Periodic minorants for the fluxonium potential 4φ² + cos φ

A Josephson junction shunted by an inductor, at half a flux quantum, has H = 4n² + V in units of its charging energy, with V = 4φ² + cos φ. Here n = −i d/dφ, and φ runs over the whole line. Bound the two lowest levels, E₀ and E₁.

Bounds, including those on π² and E₁ − E₀, are rounded outwards (lower ones down, upper ones up). Gaps come from the printed numbers.

Replacing the cosine by −1 leaves an oscillator of frequency 8, so E₀ ≥ 3.00 and E₁ ≥ 11.00. To do better, take a whole number M, put z = cos(φ/M), and keep the first J of the positive terms in φ² = M²[2(1 − z) + (1/3)(1 − z)² + (4/45)(1 − z)³ + …], for |φ| ≤ πM. Neumann cuts at ±πM only lower the levels, so in each parity the lesser of the inner level and the least V outside is a lower bound. With M = 1, V > 38.2 outside, as π² > 9.8, and J = 1 gives V ≥ −7z + 8 inside. The inner problem's lowest even and odd states ψ have the sign of a factor G, so μₜ = ∫zᵗGψ dφ are moments of a positive measure (Handy and Bessis). Write (H − E)Gh(z) = GR, with primes for d/dz. Then ∫GRψ dφ = 0 is their recursion.
For E₀, with G = 1 and μ₀ = 1:
  R = (4z² − 4)h″ + 4zh′ + (−7z + 8 − E)h
  −7μₜ₊₁ + [4(t² + 2) − E]μₜ − 4t(t − 1)μₜ₋₂ = 0
  μ₁ = (8 − E)/7
  μ₂ = (96 − 20E + E²)/49
  μ₃ = (1912 − 576E + 44E² − E³)/343
At E = 4.41,
  h = z³ + 5z² + 13z + 11.4
  h′ = 3z² + 10z + 13
  h″ = 6z + 10
  R = −7z⁴ + 4.59z³ + 6.95z² − 5.13z + 0.926
R is positive for −1 < z < 1, with minimum 0.072 at z ≈ 0.334. As h > 0 too, the local energy E + R/h exceeds E, and E₀ > 4.41 (Barta).
For E₁, with G = sin(φ/2) and μ₀ = 1:
  R = (4z² − 4)h″ + (8z + 4)h′ + (−7z + 9 − E)h
  −7μₜ₊₁ + [(4t² + 4t + 9) − E]μₜ + 4tμₜ₋₁ − 4t(t − 1)μₜ₋₂ = 0
  μ₁ = (9 − E)/7
  μ₂ = (181 − 26E + E²)/49
  μ₃ = (6085 − 1095E + 59E² − E³)/343
At E = 10.4,
  h = z³ + 7z² + 23.3z + 26.2
  h′ = 3z² + 14z + 23.3
  h″ = 6z + 14
  R = −7z⁴ − 2.4z³ + 7.1z² + 2.38z + 0.52
R is positive for −1 < z < 1, with minimum 0.33 at z ≈ −0.163. Also h > 0, so E₁ > 10.4.

The table has the best bounds found for other M and J too, each with an exactly checked h. Diagonalization guides the choice of M, E and the highest moment, and the times leave out the lower orders run first. The gap is from E₀'s lower bound to its best upper bound, which is given below, relative to E₁ − E₀ ≈ 7.61.

M | J | highest moment in either parity | E₀ ≥ | E₁ ≥ | gap | seconds
1 | 1 | 8 | 4.45 | 10.4 | 0.043 | 0.2
1 | 2 | 8 | 4.688 | 11.69 | 0.011 | 0.2
2 | 1 | 12 | 4.703 | 12.02 | 0.0093 | 0.2
2 | 3 | 12 | 4.77308 | 12.3728 | 9.7×10⁻⁵ | 0.2
3 | 4 | 16 | 4.7738148 | 12.379005 | 8.4×10⁻⁷ | 0.4
4 | 8 | 24 | 4.773821169 | 12.37906877 | 1.8×10⁻⁹ | 0.9

For M = 2 and J = 3 the potential is (−64z³ + 522z² − 2112z + 1699)/45. Moments up to z⁴, z⁸ and z¹² give E₀ ≥ 1.4, 4.746 and 4.77308.

From above, a Gaussian of variance v, and φ times it, have the energies
  1/v + 4v + exp(−0.5v)
  3/v + 12v + (1 − v) exp(−0.5v)

oscillator states of each parity | v | E₀ ≤ | E₁ ≤
1 | 0.5 | 4.7789 | 12.390
4 | 0.5 | 4.773821185 | 12.37906894
12 | 0.5 | 4.773821183 | 12.37906893
45 | 0.2 | 4.773821184 | 12.37906893

So the best bounds put the transition energy E₁ − E₀ in [7.605247587, 7.605247761].